Bounds from closed walks for the Hubbard model on a branched chain with four sites per cell at n = 1

Spin-½ electrons move on an infinite one-dimensional lattice with sites A, B, C and D in each cell. Each cell's bonds, with the far end's cell offset in brackets, are of four types:
  α: A–B, with t = 1
  β: A–C, with t = 1
  γ: B–D, with t = 1
  δ: C–C(1), with t = 2
Coordination numbers are 2 for A and B, 3 for C, and 1 for D.

  H = −Σ_bonds t T_ij + Σ_sites U d_i,

with T_ij = Σ_σ (c†_iσ c_jσ + h.c.), n_i = n_i↑ + n_i↓ and d_i = n_i↑ n_i↓. Here U = 4. There is n = 1 electron per site, and e is the ground-state energy per site. What do closed walks prove about e and ⟨d⟩?

Bounds are rounded outwards (lower ones down, upper ones up). Gaps come from the printed bounds, as does the percentage after “at least”, which is rounded down.

The Langer–Mattis bound. The lattice is bipartite, so averaging over particle–hole conjugation makes every ⟨n_iσ⟩ = ½. Then b_iσ = (2n_i,−σ − 1)c_iσ has {b, b†} = 1 and ⟨{c, b†}⟩ = 0, so c and b obey Pauli's principle as two orbitals would. Since d = (c†b + b†c)/4 + n_σ/2, H is quadratic in them apart from U/4 per site, and a level ε of the hopping matrix gives the block [[ε, 0.5], [0.5, 0]] for each spin. Filling the negative levels gives
  e ≥ 1 − avg √(ε² + 1),
where avg is the mean over that matrix's spectrum. The Fermi sea in a staggered magnetic field ±Δ has ⟨d_i⟩ = ¼ − m_i², m_i being its staggered shift of ⟨n_i↑⟩. With |U|m² ≥ 2Δm − Δ²/|U|,
  e ≤ 1 + Δ²/4 − avg √(ε² + Δ²).

At wave number k the levels solve ε⁴ + (4 cos k)ε³ − 3ε² − (8 cos k)ε + 1 = 0. Let w count the walks of j steps to each site, weighted by the product of their t. Then Σw², averaged over the start, is M_2j = avg ε^2j.
  From A, by j:
    1: 1 on B, C. Σw² = 2.
    2: 2 on C(−1), A, C(1); 1 on D. Σw² = 13.
    3: 10 on C; 4 on C(−2), C(2); 3 on B; 2 on A(−1), A(1). Σw² = 149.
    4: 30 on C(−1), C(1); 13 on A; 8 on C(−3), C(3); 4 on A(−2), A(2); 3 on D; 2 on B(−1), B(1). Σw² = 2146.
    5: 133 on C; 80 on C(−2), C(2); 32 on A(−1), A(1); 16 on C(−4), B, C(4); 8 on A(−3), A(3); 4 on B(−2), B(2); 2 on D(−1), D(1). Σw² = 33473.
  From B, by j:
    1: 1 on A, D. Σw² = 2.
    2: 2 on B; 1 on C. Σw² = 5.
    3: 3 on A; 2 on C(−1), D, C(1). Σw² = 21.
    4: 11 on C; 5 on B; 4 on C(−2), C(2); 2 on A(−1), A(1). Σw² = 186.
    5: 32 on C(−1), C(1); 16 on A; 8 on C(−3), C(3); 5 on D; 4 on A(−2), A(2); 2 on B(−1), B(1). Σw² = 2497.
    6: 144 on C; 84 on C(−2), C(2); 34 on A(−1), A(1); 21 on B; 16 on C(−4), C(4); 8 on A(−3), A(3); 4 on B(−2), B(2); 2 on D(−1), D(1). Σw² = 38281.
  From C, by j:
    1: 2 on C(−1), C(1); 1 on A. Σw² = 9.
    2: 9 on C; 4 on C(−2), C(2); 2 on A(−1), A(1); 1 on B. Σw² = 122.
    3: 28 on C(−1), C(1); 10 on A; 8 on C(−3), C(3); 4 on A(−2), A(2); 2 on B(−1), B(1); 1 on D. Σw² = 1837.
    4: 122 on C; 76 on C(−2), C(2); 30 on A(−1), A(1); 16 on C(−4), C(4); 11 on B; 8 on A(−3), A(3); 4 on B(−2), B(2); 2 on D(−1), D(1). Σw² = 29037.
  From D, by j:
    1: 1 on B. Σw² = 1.
    2: 1 on A, D. Σw² = 2.
    3: 2 on B; 1 on C. Σw² = 5.
    4: 3 on A; 2 on C(−1), D, C(1). Σw² = 21.
    5: 11 on C; 5 on B; 4 on C(−2), C(2); 2 on A(−1), A(1). Σw² = 186.
    6: 32 on C(−1), C(1); 16 on A; 8 on C(−3), C(3); 5 on D; 4 on A(−2), A(2); 2 on B(−1), B(1). Σw² = 2497.
Carried on to j = 6, this gives M_2 = (2 + 2 + 9 + 1)/4 = 3.5, M_4 = (13 + 5 + 122 + 2)/4 = 35.5, M_6 = (149 + 21 + 1837 + 5)/4 = 503, M_8 = (2146 + 186 + 29037 + 21)/4 = 7847.5, M_10 = 127053.5 and M_12 = 2099521.

In x = ε², the square root has negative even derivatives and positive odd ones. So Gauss's quadrature overestimates its mean, and Radau's, with an extra node at x = 0, underestimates it.
  One Gauss node, at M_2: e ≥ 1 − √(3.5 + 1) ≥ −1.1214.
  One Radau node, at M_4/M_2 = 71/7 with weight M_2²/M_4 = 49/142, and Δ = 1.6: 1 + 0.64 − (93/142) × 1.6 − (49/142)√(71/7 + 2.56) gives e ≤ −0.6377.
More nodes are zeros of the orthogonal polynomials P_(j+1) = εP_j − a_j P_(j−1), with a_j = 3.5, 93/14, 1334/217, 60368/20677, ≈4.8448, ≈5.6583. Numbers marked ≈ are rounded from exact fractions, which the later steps use. An equation with ≈ has rounded coefficients, and the nodes solve the exact one. Each sum is of weight × square root, and its bound is certified from unrounded values.
  Gauss, to M_6: 31x² − 505x + 667 = 0 at 1.449825 and 14.840497; 0.846895 × 1.565192 + 0.153105 × 3.980012 ≈ 1.934913, so e ≥ −0.9350.
  Radau, to M_8, Δ = 1.48: 667x² − 12813x + 34103 = 0 at 3.19199 and 16.01791; 0.37932 × 1.48000 + 0.50226 × 2.32000 + 0.11842 × 4.26712 ≈ 2.23195, so e ≤ −0.6843.
  Gauss, to M_10: 1078x³ − 25931x² + 140197x − 112373 = 0 at 0.96781, 6.48951 and 16.59741; 0.72310 × 1.40279 + 0.17765 × 2.73670 + 0.09925 × 4.19493 ≈ 1.91688, so e ≥ −0.9169.
  Radau, to M_12, Δ = 1.46: x³ − 29.713x² + 238.75x − 393.54 ≈ 0 at 2.21196, 10.40984 and 17.09123; 0.27885 × 1.46000 + 0.55380 × 2.08412 + 0.08759 × 3.54139 + 0.07976 × 4.38438 ≈ 2.22120, so e ≤ −0.6883.
Walks of 16 steps give −0.9106 ≤ e ≤ −0.6886, and of 24 steps give −0.9086 ≤ e ≤ −0.6887, and of 32 steps give −0.9085 ≤ e ≤ −0.6887, in <0.1 s. By Radau's rule the lower formula is at most −0.9084.

Anderson's bound instead spreads one cell of H − μN over equivalent terms of an operator h on the sites C0 A1 B1 C1 D1 C2, numbered from 1, and takes its lowest level over all particle numbers. Sites are named by position, so B1 is site B of cell 1. The best weights, at μ = 2, round to
  h = −T_23 − T_24 − T_35 − 2(T_14 + T_46)/2 + 4 d_2 + 4 d_3 + 4 d_4 + 4 d_5 − 2 n_2 − 2 n_3 − 2 n_4 − 2 n_5.
With 0, 1, 2, … electrons the lowest levels are about 0.00, −3.72, −6.92, −9.23, −10.89, −11.535, −11.535, −11.535, −10.89, −9.23, −6.92, −3.72, 0.00. The proved minimum gives e ≥ [−11.5347 + 2 × 4]/4 ≥ −0.8837.
Below, U varies, and the best bounds' gap is relative to |upper bound|.
U | Langer–Mattis | cluster | upper bound | gap
1 | −1.2922 | −1.3262 | −1.2344 | 4.7%
2 | −1.1362 | −1.1480 | −1.0124 | 12%
4 | −0.9085 | −0.8837 | −0.6887 | 28%
8 | −0.6369 | −0.5838 | −0.4016 | 45%
16 | −0.3878 | −0.3244 | −0.2134 | 52%
The cluster is better at U = 4, 8 and 16. At large U the two formulas tend to −7/|U| and −3.5/|U|.

At U = 4, a matrix-product state of bond dimension 100 improves the upper bound to −0.8044, so at least 52% of the gap between the two 32-step bounds lies on the upper side. Thus −0.8837 ≤ e ≤ −0.8044. The lower bound comes from the cluster, as worked above. Since e is concave in U with slope ⟨d⟩, the chord to U = 8 gives ⟨d⟩ ≥ (−0.5838 + 0.8044)/4 ≥ 0.055, and that to U = 1 gives ⟨d⟩ ≤ (−0.8044 + 1.2922)/3 ≤ 0.163. Uncertified, the lower formula's slope is 0.093, and the best trial state has 0.108.